Ising diamond chain, with J₁, J₂, J₃, J₄ and h

Each cell of an infinite diamond chain has spins a, b and c, each ±1. A prime marks a spin of the previous cell. The energy is the sum over cells of w = J₁bc + J₂(ab + ac′) + J₃(ac + ab′) + J₄(bc′ + cb′) − h(a + b + c). Bound the least energy per cell, E₀, over all sequences, for (J₁, J₂, J₃, J₄, h) = (1, 2, −2, 1, 3), (−5, 7, −6, 3, 7) and (1, 2, −2, 1, 2).

A sequence is a walk v → v′ on 8 states, the last cell, and w(x) is the cost of appending x. For any function u, u(v′) − u(v) telescopes, so E₀ ≥ min [w + u(v′) − u(v)] over all steps. Any cycle's mean cost is an upper bound, and the best u reaches the minimum mean cycle.

For (1, 2, −2, 1, 3), no step is cheaper than appending +++ to ++−, so E₀ ≥ 1 − 4 − 9 = −12. Let fₖ(v) = min [w + fₖ₋₁(v′)], with f₀ = 0, be the least cost of k steps from v.

v | w(+++) | w(++−) | w(+−+) | w(+−−) | w(−++) | w(−+−) | w(−−+) | w(−−−) | f₁ | f₂ | f₃ | f₄
+++ | −6 | 0 | −8 | 2 | 0 | −2 | 6 | 8 | −8 | −14 | −24 | −32
++− | −12 | −6 | −10 | 0 | 2 | 0 | 12 | 14 | −12 | −20 | −26 | −36
+−+ | −4 | 6 | −6 | 8 | −6 | −4 | 0 | 6 | −6 | −16 | −24 | −30
+−− | −10 | 0 | −8 | 6 | −4 | −2 | 6 | 12 | −10 | −18 | −24 | −34
−++ | −6 | 0 | −8 | 2 | 0 | −2 | 6 | 8 | −8 | −14 | −24 | −32
−+− | −12 | −6 | −10 | 0 | 2 | 0 | 12 | 14 | −12 | −20 | −26 | −36
−−+ | −4 | 6 | −6 | 8 | −6 | −4 | 0 | 6 | −6 | −16 | −24 | −30
−−− | −10 | 0 | −8 | 6 | −4 | −2 | 6 | 12 | −10 | −18 | −24 | −34

Cutting the walk into free pieces of k steps gives E₀ ≥ min fₖ/k = −12, −10, −26/3, −9. Karp's algorithm finds the cycle (+++ +−+ −+−), which gives E₀ ≤ −8, leaving gaps of 20%, 10%, 3.3%, 5.0%. Gaps are relative to the full range of the energy per cell, from the minimum to the maximum mean cycle, 20. Take u = min [fₖ + 8k] over k = 0 to 4. Then no excess Δ = w + u(v′) − u(v) + 8 is negative:

v | u | Δ(+++) | Δ(++−) | Δ(+−+) | Δ(+−−) | Δ(−++) | Δ(−+−) | Δ(−−+) | Δ(−−−)
+++ | 0 | 2 | 4 | 0 | 8 | 8 | 2 | 14 | 14
++− | −4 | 0 | 2 | 2 | 10 | 14 | 8 | 24 | 24
+−+ | 0 | 4 | 10 | 2 | 14 | 2 | 0 | 8 | 12
+−− | −2 | 0 | 6 | 2 | 14 | 6 | 4 | 16 | 20
−++ | 0 | 2 | 4 | 0 | 8 | 8 | 2 | 14 | 14
−+− | −4 | 0 | 2 | 2 | 10 | 14 | 8 | 24 | 24
−−+ | 0 | 4 | 10 | 2 | 14 | 2 | 0 | 8 | 12
−−− | −2 | 0 | 6 | 2 | 14 | 6 | 4 | 16 | 20

Δ vanishes along −+− → +++ → +−+ → −+−, which repeats (+++ +−+ −+−), so E₀ = (6J₃ + 2J₄ − J₁ − 2J₂ − 3h)/3 = −8. No other cycle ties. A cheapest fault, …(+++ +−+ −+−) +++ −+− (+++ +−+ −+−)…, pays 2 on +++ → −+−. Now vary h ≥ 0 alone. As E₀ is concave, certificates at the crossings and limits (not shown) prove the whole table.

a ground state | E₀ | range
(+−+ −+−) | −7 | 0 ≤ h ≤ 2
(+++ +−+ −+−) | −5 − h | 2 ≤ h ≤ 4
(+++) | 3 − 3h | h ≥ 4

For (−5, 7, −6, 3, 7), no step is cheaper than appending +++ to ++−, so E₀ ≥ −5 − 12 − 21 = −38.

v | w(+++) | w(++−) | w(+−+) | w(+−−) | w(−++) | w(−+−) | w(−−+) | w(−−−) | f₁ | f₂ | f₃ | f₄
+++ | −18 | 12 | −14 | −4 | −8 | −2 | 24 | 10 | −18 | −40 | −60 | −80
++− | −38 | −8 | −22 | −12 | 0 | 6 | 44 | 30 | −38 | −56 | −78 | −98
+−+ | −12 | 30 | −8 | 14 | −26 | −8 | 6 | 4 | −26 | −46 | −66 | −86
+−− | −32 | 10 | −16 | 6 | −18 | 0 | 26 | 24 | −32 | −50 | −72 | −92
−++ | −18 | 12 | −14 | −4 | −8 | −2 | 24 | 10 | −18 | −40 | −60 | −80
−+− | −38 | −8 | −22 | −12 | 0 | 6 | 44 | 30 | −38 | −56 | −78 | −98
−−+ | −12 | 30 | −8 | 14 | −26 | −8 | 6 | 4 | −26 | −46 | −66 | −86
−−− | −32 | 10 | −16 | 6 | −18 | 0 | 26 | 24 | −32 | −50 | −72 | −92

So E₀ ≥ min fₖ/k = −38, −28, −26, −49/2. Karp's algorithm finds the cycle (+++ −+−), which gives E₀ ≤ −20, leaving gaps of 32%, 14%, 11%, 7.9%. Gaps are relative to the full range, 57. Take u = min [fₖ + 20k] over k = 0 to 4. Then no excess Δ = w + u(v′) − u(v) + 20 is negative:

v | u | Δ(+++) | Δ(++−) | Δ(+−+) | Δ(+−−) | Δ(−++) | Δ(−+−) | Δ(−−+) | Δ(−−−)
+++ | 0 | 2 | 14 | 0 | 4 | 12 | 0 | 38 | 18
++− | −18 | 0 | 12 | 10 | 14 | 38 | 26 | 76 | 56
+−+ | −6 | 14 | 38 | 12 | 28 | 0 | 0 | 26 | 18
+−− | −12 | 0 | 24 | 10 | 26 | 14 | 14 | 52 | 44
−++ | 0 | 2 | 14 | 0 | 4 | 12 | 0 | 38 | 18
−+− | −18 | 0 | 12 | 10 | 14 | 38 | 26 | 76 | 56
−−+ | −6 | 14 | 38 | 12 | 28 | 0 | 0 | 26 | 18
−−− | −12 | 0 | 24 | 10 | 26 | 14 | 14 | 52 | 44

Δ vanishes along −+− → +++ → −+−, which repeats (+++ −+−), so E₀ = J₃ − J₂ − h = −20. Other cycles, such as (+−+ −++), (+++ +−+ −+−) and (+++ +−+ −++ −+−), have no excess either. In all, 7 steps on 4 states lie on such cycles. The largest eigenvalue of their adjacency matrix is the root 1.6180 of x² − x − 1, whose logarithm, 0.481, is the residual entropy per cell. Now vary J₄ alone.

a ground state | E₀ | range
(+++) | 2J₄ − 24 | J₄ ≤ 3/2
(+++ +−+ −+−) | (2J₄ − 66)/3 | 3/2 ≤ J₄ ≤ 3
(+++ −+−) | −20 | 3 ≤ J₄ ≤ 4
(+++ +−−) | −12 − 2J₄ | J₄ ≥ 4

For (1, 2, −2, 1, 2), no step is cheaper than appending +++ to ++−, so E₀ ≥ 1 − 4 − 6 = −9.

v | w(+++) | w(++−) | w(+−+) | w(+−−) | w(−++) | w(−+−) | w(−−+) | w(−−−) | f₁ | f₂ | f₃ | f₄
+++ | −3 | 1 | −7 | 1 | 1 | −3 | 5 | 5 | −7 | −12 | −21 | −28
++− | −9 | −5 | −9 | −1 | 3 | −1 | 11 | 11 | −9 | −16 | −23 | −30
+−+ | −1 | 7 | −5 | 7 | −5 | −5 | −1 | 3 | −5 | −14 | −21 | −28
+−− | −7 | 1 | −7 | 5 | −3 | −3 | 5 | 9 | −7 | −14 | −21 | −28
−++ | −3 | 1 | −7 | 1 | 1 | −3 | 5 | 5 | −7 | −12 | −21 | −28
−+− | −9 | −5 | −9 | −1 | 3 | −1 | 11 | 11 | −9 | −16 | −23 | −30
−−+ | −1 | 7 | −5 | 7 | −5 | −5 | −1 | 3 | −5 | −14 | −21 | −28
−−− | −7 | 1 | −7 | 5 | −3 | −3 | 5 | 9 | −7 | −14 | −21 | −28

So E₀ ≥ min fₖ/k = −9, −8, −23/3, −15/2. Karp's algorithm finds the cycle (+−+ −+−), which gives E₀ ≤ −7, leaving gaps of 13%, 6.3%, 4.2%, 3.1%. Gaps are relative to the full range, 16. Take u = min [fₖ + 7k] over k = 0 to 4. Then no excess Δ = w + u(v′) − u(v) + 7 is negative:

v | u | Δ(+++) | Δ(++−) | Δ(+−+) | Δ(+−−) | Δ(−++) | Δ(−+−) | Δ(−−+) | Δ(−−−)
+++ | 0 | 4 | 6 | 0 | 8 | 8 | 2 | 12 | 12
++− | −2 | 0 | 2 | 0 | 8 | 12 | 6 | 20 | 20
+−+ | 0 | 6 | 12 | 2 | 14 | 2 | 0 | 6 | 10
+−− | 0 | 0 | 6 | 0 | 12 | 4 | 2 | 12 | 16
−++ | 0 | 4 | 6 | 0 | 8 | 8 | 2 | 12 | 12
−+− | −2 | 0 | 2 | 0 | 8 | 12 | 6 | 20 | 20
−−+ | 0 | 6 | 12 | 2 | 14 | 2 | 0 | 6 | 10
−−− | 0 | 0 | 6 | 0 | 12 | 4 | 2 | 12 | 16

Δ vanishes along −+− → +−+ → −+−, which repeats (+−+ −+−), so E₀ = 2J₃ + 2J₄ − J₁ − 2J₂ = −7. Other cycles, such as (+++ +−+ −+−), have no excess either. In all, 4 steps on 3 states lie on such cycles. The largest eigenvalue of their adjacency matrix is the root 1.3247 of x³ − x − 1, whose logarithm, 0.281, is the residual entropy per cell. Now vary h ≥ 0 alone.

a ground state | E₀ | range
(+−+ −+−) | −7 | 0 ≤ h ≤ 2
(+++ +−+ −+−) | −5 − h | 2 ≤ h ≤ 4
(+++) | 3 − 3h | h ≥ 4